Building a superpotential for the Hellmann pseudopotential, one function at a time

In the continuum in three dimensions, H = −½∇² + V(r) in atomic units, with V(r) = −1/r + 0.5e^(−2r)/r. Bound the lowest level E with ℓ = 0 and with ℓ = 1 by factorizing H. Errors are relative to the binding energy.

Bounds are rounded outwards (lower ones down, upper ones up). Errors come from the printed numbers, unless stated otherwise; those marked "under" are worst cases, rounded up.

For ℓ = 0 and any φ(r), let A = d/dr − 1/r + φ. On reduced radial functions H = ½A†A + L, where L = V + ½(φ′ + 2φ/r − φ²), so E ≥ inf L (Barta), as A†A ≥ 0. If the solution of Au = 0 has a finite norm and energy, it gives the upper bound ⟨L⟩. Maximizing inf L is a convex problem. Of 27 candidate terms, each step adds the one that does best and can be rounded and proved in interval arithmetic, with near ties going to the shorter formula. A few of the others, picked by rank, are compared with it, using unrounded and uncertified optima. The tables give each step's bounds, L at a few radii, and the time to round and prove the lower bound. Errors are measured from the middle of the node count's interval.

1. Alone, a constant leaves an error of 11%. Using 1/(5 + r) instead would make it 2.5 times as large, and using e^(−0.2r) instead would make it 2.8 times as large. With φ = 0.84, L = −0.16/r − 0.3528 + 0.5e^(−2r)/r ≥ −0.449, tightest at r ≈ 1.2. Here u = r exp(−0.84r).
2. Adding e^(−r) removes 91% of the error. That gain would be 97% as large with r/√(1 + r²), 79% with r/(4 + r²) and under 1% with 1/r. With φ = 0.872 − 0.3e^(−r), L = −0.128/r − 0.380192 − 0.3e^(−r)/r + 0.4116e^(−r) + 0.5e^(−2r)/r − 0.045e^(−2r) ≥ −0.4071, tightest at r ≈ 0.77 and 3.1. Here u = r exp(−0.872r − 0.3e^(−r)).
3. Adding e^(−2r) removes 77% of the error. That gain would be 97% as large with r/√(0.25 + r²), 77% with r e^(−2r) and under 1% with 1/r. With φ = 0.858 − 0.248e^(−r) − 0.102e^(−2r), L = −0.142/r − 0.368082 − 0.248e^(−r)/r + 0.336784e^(−r) + 0.398e^(−2r)/r + 0.158764e^(−2r) − 0.025296e^(−3r) − 0.005202e^(−4r) ≥ −0.40382, tightest at r ≈ 0.56 and 1.9.
4. Adding r/√(25 + r²) removes 94% of the error. That gain would be 96% as large with 1/(2 + r). With φ = 0.835 − 0.2016e^(−r) − 0.13297e^(−2r) + 0.0517r/√(25 + r²), φ′ = 0.2016e^(−r) + 0.26594e^(−2r) + 1.2925/(25 + r²)^(3/2) and L ≥ −0.40289, tightest at r ≈ 0.24, 1.0 and 2.7.
5. Adding r e^(−0.5r) removes 68% of the error. That gain would be 97% as large with r e^(−0.25r²). With φ = 0.865 − 0.2373e^(−r) − 0.1267e^(−2r) + 0.0236r/√(25 + r²) − 0.020013r e^(−0.5r), φ′ = 0.2373e^(−r) + 0.2534e^(−2r) + 0.59/(25 + r²)^(3/2) + 0.0100065(r − 2)e^(−0.5r) and L ≥ −0.402849, tightest at r ≈ 0.37, 1.3 and 2.9.

A validated node count gives −0.402830119 < E < −0.402830118.
step | lower | error | upper | error | L(0.2) | L(0.85) | L(1.6) | L(2.8) | L(5) | time
1 | −0.449 | 11% | −0.3996 | 0.80% | 0.523 | −0.434 | −0.440 | −0.409 | −0.385 | 7 ms
2 | −0.4071 | 1.1% | −0.402776 | 0.013% | −0.2657 | −0.4065 | −0.4040 | −0.4069 | −0.4034 | 20 ms
3 | −0.40382 | 0.25% | −0.4028209 | 0.0023% | −0.39343 | −0.40351 | −0.40374 | −0.40260 | −0.39454 | 60 ms
4 | −0.40289 | 0.015% | −0.402830053 | 0.000016% | −0.402866 | −0.402881 | −0.402846 | −0.402882 | −0.402062 | 0.1 s
5 | −0.402849 | 0.0047% | −0.4028301173 | under 5×10⁻⁷% | −0.402393 | −0.402826 | −0.402842 | −0.402848 | −0.402828 | 0.2 s

Refitting without one term multiplies the final unrounded error by 120 (a constant), 26 (e^(−r)), 85 (e^(−2r)), 5.4 (r/√(25 + r²)) and 3.2 (r e^(−0.5r)). At step 5 the dual optimum (uncertified), the lowest-energy distribution that these terms can't rule out, puts probabilities 0.090, 0.545, 0.350 and 0.015 at r ≈ 0.374, 1.27, 2.88 and 6.38. Its ⟨r⟩ ≈ 1.83 and ⟨V⟩ ≈ −0.720 compare with the true 1.83 and −0.719.

For ℓ = 1, L = V + ½(φ′ + 4φ/r − φ²).

1. Alone, a constant leaves an error of 1.2%. Using 1/(20 + r) instead would make it 8.5 times as large, and using e^(−0.05r) instead would make it 9.9 times as large. With φ = 0.5, L = 0.5e^(−2r)/r − 0.125 ≥ −0.125, tightest at r = ∞. Here u = r² exp(−0.5r).
2. Adding r/√(1 + r²) removes 82% of the error. That gain would be 92% as large with e^(−r). With φ = 0.3 + 0.19725r/√(1 + r²), L = −0.4/r − 0.045 + 0.493125/√(1 + r²) − 0.059175r/√(1 + r²) − 0.01945378125r²/(1 + r²) − 0.098625r²/(1 + r²)^(3/2) + 0.5e^(−2r)/r ≥ −0.12381, tightest at r ≈ 2.4 and 14. Here u = r² exp(−0.3r − 0.19725√(1 + r²)).
3. Adding 1/r removes 73% of the error. That gain would be 99% as large with r e^(−0.5r). With φ = 0.23 + 0.2649r/√(1 + r²) + 0.0155/r, L = 0.023129875/r² − 0.543565/r − 0.02645 + 0.65814405/√(1 + r²) − 0.060927r/√(1 + r²) − 0.035086005r²/(1 + r²) − 0.13245r²/(1 + r²)^(3/2) + 0.5e^(−2r)/r ≥ −0.123626, tightest at r ≈ 2.6 and 5.8.

A validated node count gives −0.123557323 < E < −0.123557322.
step | lower | error | upper | error | L(1) | L(2.8) | L(4.7) | L(7.4) | L(10) | time
1 | −0.125 | 1.2% | −0.12345 | 0.087% | −0.0573 | −0.1243 | −0.1250 | −0.1250 | −0.1250 | 6 ms
2 | −0.12381 | 0.20% | −0.1235563 | 0.00083% | −0.11508 | −0.12374 | −0.12360 | −0.12373 | −0.12379 | 50 ms
3 | −0.123626 | 0.056% | −0.123557228 | 0.000076% | −0.12129 | −0.123615 | −0.123611 | −0.123599 | −0.123499 | 90 ms

At step 3 the dual optimum (uncertified), the lowest-energy distribution that these terms can't rule out, puts probabilities 0.003, 0.318 and 0.679 at r ≈ 0.574, 2.48 and 6.09. Its ⟨r⟩ ≈ 4.93 and ⟨V⟩ ≈ −0.244 compare with the true 5.08 and −0.243.

These factorizations alone put the excitation energy between 0.279204 and 0.279292.